Building the Kantorovich potential of four electrons on 8 sites of a face-centred cubic lattice

A finite lattice model has four electrons, at most one per site. With coordinates in units of 1/√2, the sites are A (0,0,0), B (1,1,0), C (0,1,1), D (1,2,1), E (1,1,2), F (2,1,3), G (1,2,3), H (2,2,4). The Coulomb pair energy 60/r is rounded to w = 60, 42, 35, 30, 27, 23, 20, 17 at squared distances r² = 1, 2, 3, 4, 5, 7, 9, 12. The mean occupations are ρ = A 0.3, B 0.3, C 0.4, D 0.4, E 0.5, F 0.6, G 0.7, H 0.8. A plan is a mixture of configurations (lists of occupied sites) with these means, and V is the least mean repulsion of any plan. No quantum state with these occupations has less.

The pair energies are
   B  C  D  E  F  G  H
A 60 60 35 35 23 23 17
B    60 60 42 27 27 20
C       60 60 30 35 23
D          60 35 42 27
E             60 60 35
F                60 60
G                   60

Given any potential u on the sites, call a configuration's repulsion minus its sum of u its net energy. If c is the lowest of the 70 net energies, averaging gives V ≥ c + Σ u_i ρ_i. Start from the Hartree potential Σ_{j≠i} w_ij ρ_j, rounded: u = A 117, B 138, C 151, D 155, E 177, F 161, G 160, H 127. The lowest is ADFG, with c = 218 − 117 − 155 − 161 − 160 = −375, so V ≥ −375 + 597.6 = 222.6.

If every lowest configuration has at most k electrons in a set S, but ρ(S) > k, raising u on S by δ gains δ(ρ(S) − k), until a fuller configuration ties. Each step scans many sets for an S with a large gain. It lists the configurations that are lowest, then one that ties with them soonest and its present net energy.
1. S = EFGH has ρ = 2.6 but gets 2 from ADFG. BEFG has 3 there, at 276 − 138 − 177 − 161 − 160 = −360, so δ = 15. Now u = (117, 138, 151, 155, 192, 176, 175, 142), c = −405, V ≥ 231.6.
2. S = CDH has ρ = 1.6 but gets at most 1 from ADFG, BEFG. ADEH has 2 there, at 209 − 117 − 155 − 192 − 142 = −397, so δ = 8. Now u = (117, 138, 159, 163, 192, 176, 175, 150), c = −413, V ≥ 236.4.
3. S = FGH has ρ = 2.1 but gets at most 2 from ADEH, ADFG, CDFH. CFGH has 3 there, at 268 − 159 − 176 − 175 − 150 = −392, so δ = 21. Now u = (117, 138, 159, 163, 192, 197, 196, 171), c = −455, V ≥ 238.5.
4. S = ACDEGH has ρ = 3.1 but gets 3 from ADFG, CDFH, CFGH. AEGH has 4 there, at 230 − 117 − 192 − 196 − 171 = −446, so δ = 9. Now u = (126, 138, 168, 172, 201, 197, 205, 180), c = −482, V ≥ 239.4.
5. S = BEF has ρ = 1.4 but gets 1 from ADFG, AEGH, CDFH, CFGH. BEGH has 2 there, at 244 − 138 − 201 − 205 − 180 = −480, so δ = 2. Now u = (126, 140, 168, 172, 203, 199, 205, 180), c = −484, V ≥ 240.2.
6. S = EF has ρ = 1.1 but gets 1 from ADFG, AEGH, BEGH, CDFH, CFGH. CEFH has 2 there, at 268 − 168 − 203 − 199 − 180 = −482, so δ = 2. Now u = (126, 140, 168, 172, 205, 201, 205, 180), c = −486, V ≥ 240.4.

The lowest configurations can now be mixed into ρ, and such a plan attains the bound:
probability | configuration | repulsion | sum of u
0.3 | BEGH | 42 + 27 + 20 + 60 + 35 + 60 = 244 | 730
0.2 | ADFG | 35 + 23 + 23 + 35 + 42 + 60 = 218 | 704
0.2 | CDFH | 60 + 30 + 23 + 35 + 27 + 60 = 235 | 721
0.1 | AEGH | 35 + 23 + 17 + 60 + 35 + 60 = 230 | 716
0.1 | CEFH | 60 + 30 + 23 + 60 + 35 + 60 = 268 | 754
0.1 | CFGH | 30 + 35 + 23 + 60 + 60 + 60 = 268 | 754
Hence V = 0.3·244 + 0.2·218 + 0.2·235 + 0.1·230 + 0.1·268 + 0.1·268 = 240.4, which is 58.09 below the mean field, Σ_{i<j} w_ij ρ_i ρ_j = 298.49. Relative to that 58.09, the gap was 31% initially, 15% after step 1, 3.3% after step 3 and 0.34% after step 5.